Two electrons on a ring with a barrier

Two electrons (ħ = m = 1) move in the continuum on a ring of circumference 6, with −3 ≤ x ≤ 3, in the potential v(x) = χ[−0.25, 0.25], where χ is 1 on its interval and 0 elsewhere. They have the softened Coulomb repulsion w(r) = 1/√(r² + 1) along the chord r = (6/π)|sin(πΔx/6)|. E is the lowest singlet without flux. What does a flux Φ of half a quantum do?

Bounds, including those on w and one-electron levels, are rounded outwards (lower ones down, upper ones up). Tabulated gaps come from the printed numbers.

The lowest one-electron levels are:
Φ | orbital | free wavenumber | energy to first order in v | certified at least
0 | 1 | 0 | 0 + 0.083 | 0.057
0 | 2, 3 | ±(1/3)π | 0.548 + 0.083 ± 0.080 | 0.551, 0.704
½ | 1, 2 | ±(1/6)π | 0.137 + 0.083 ± 0.082 | 0.137, 0.269
Dropping w gives E ≥ 2 × 0.057 = 0.114, and w ≥ w(6/π) ≥ 0.463 raises that to 0.577.

A preliminary trial state gives E ≤ 0.76. Bazley's inequality w ≥ P[P(w + c)⁻¹P]⁻¹P − c holds for any projection P and shift c > 0. If P keeps the orbital products with energy under the cutoff 0.76 + c, all others stay at or above 0.76, and a finite matrix gives the bound. For the orbitals (1,1) alone, ⟨w⟩ ≈ 0.668 would become 1/1.0677 − 0.3 ≈ 0.637 at c = 0.3. The cutoff 1.06 keeps (1,1), (1,2) and (1,3), where 1/(w + 0.3) ≈ [[1.068, 0, −0.053], [0, 0.945, 0], [−0.053, 0, 0.973]]. From unrounded entries and orbital energies, H becomes [[0.754, 0, 0.051], [0, 1.367, 0], [0.051, 0, 1.492]], which gives 0.750. The final trial state's main configurations in the first eight orbitals have these uncertified weights.
orbitals | energy | in that matrix's lowest state | in the final trial state
(1,1) | 2 × 0.057 = 0.114 | 0.9953 | 0.9740
(2,2) | 2 × 0.551 = 1.102 | left out | 0.0147
(3,3) | 2 × 0.704 = 1.408 | left out | 0.0062
(1,3) | 0.057 + 0.704 = 0.761 | 0.0047 | 0.0049
all others | – | under 0.0005 | 0.0002

Rayleigh–Ritz gives upper bounds, and gaps are relative to w's effect, 0.641.
c | cutoff | states | lower | upper | gap | time
0.3 | 1.06 | 3 | 0.750 | 0.780 | 4.7% | 60 ms
3 | 3.76 | 12 | 0.75466 | 0.75492 | 0.041% | 60 ms
10 | 10.76 | 34 | 0.754717 | 0.754729 | 0.0019% | 70 ms
So 0.754717 ≤ E ≤ 0.754729. Even without w, the enclosures of the orbital energies would leave a gap of 8.4×10⁻⁶. The trial state has ⟨w⟩ ≈ 0.614 and largest natural occupations 1.957, 0.030, 0.013, under 0.001.

The same method encloses the other states.
state | bound without w | main orbitals and weight | lower | upper | minus E
lowest triplet at Φ = 0 | 0.608 | (1,2), over 99% | 1.1379140 | 1.1379220 | [0.3831850, 0.3832050]
lowest singlet at Φ = ½ | 0.274 | (1,1), 90% | 0.9518310 | 0.9518360 | [0.1971020, 0.1971190]
lowest triplet at Φ = ½ | 0.406 | (1,2), over 99% | 0.939076 | 0.939091 | [0.184347, 0.184374]
The flux raises the ground state by between 0.184347 and 0.184374. The ground state is a singlet at Φ = 0 and a triplet at Φ = ½.

Other repulsions give:
w | ground state at Φ = 0 | at Φ = ½ | shift
0.1/√(r² + 1) | singlet [0.18095, 0.18097] | singlet [0.34742, 0.34744] | [0.16645, 0.16649]
0.25/√(r² + 1) | singlet [0.27968, 0.27969] | singlet [0.45306, 0.45307] | [0.17337, 0.17339]
0.5/√(r² + 1) | singlet [0.44137, 0.44139] | singlet [0.62478, 0.62479] | [0.18339, 0.18342]
1.5/√(r² + 1) | singlet [1.05619, 1.05621] | triplet [1.20225, 1.20228] | [0.14604, 0.14609]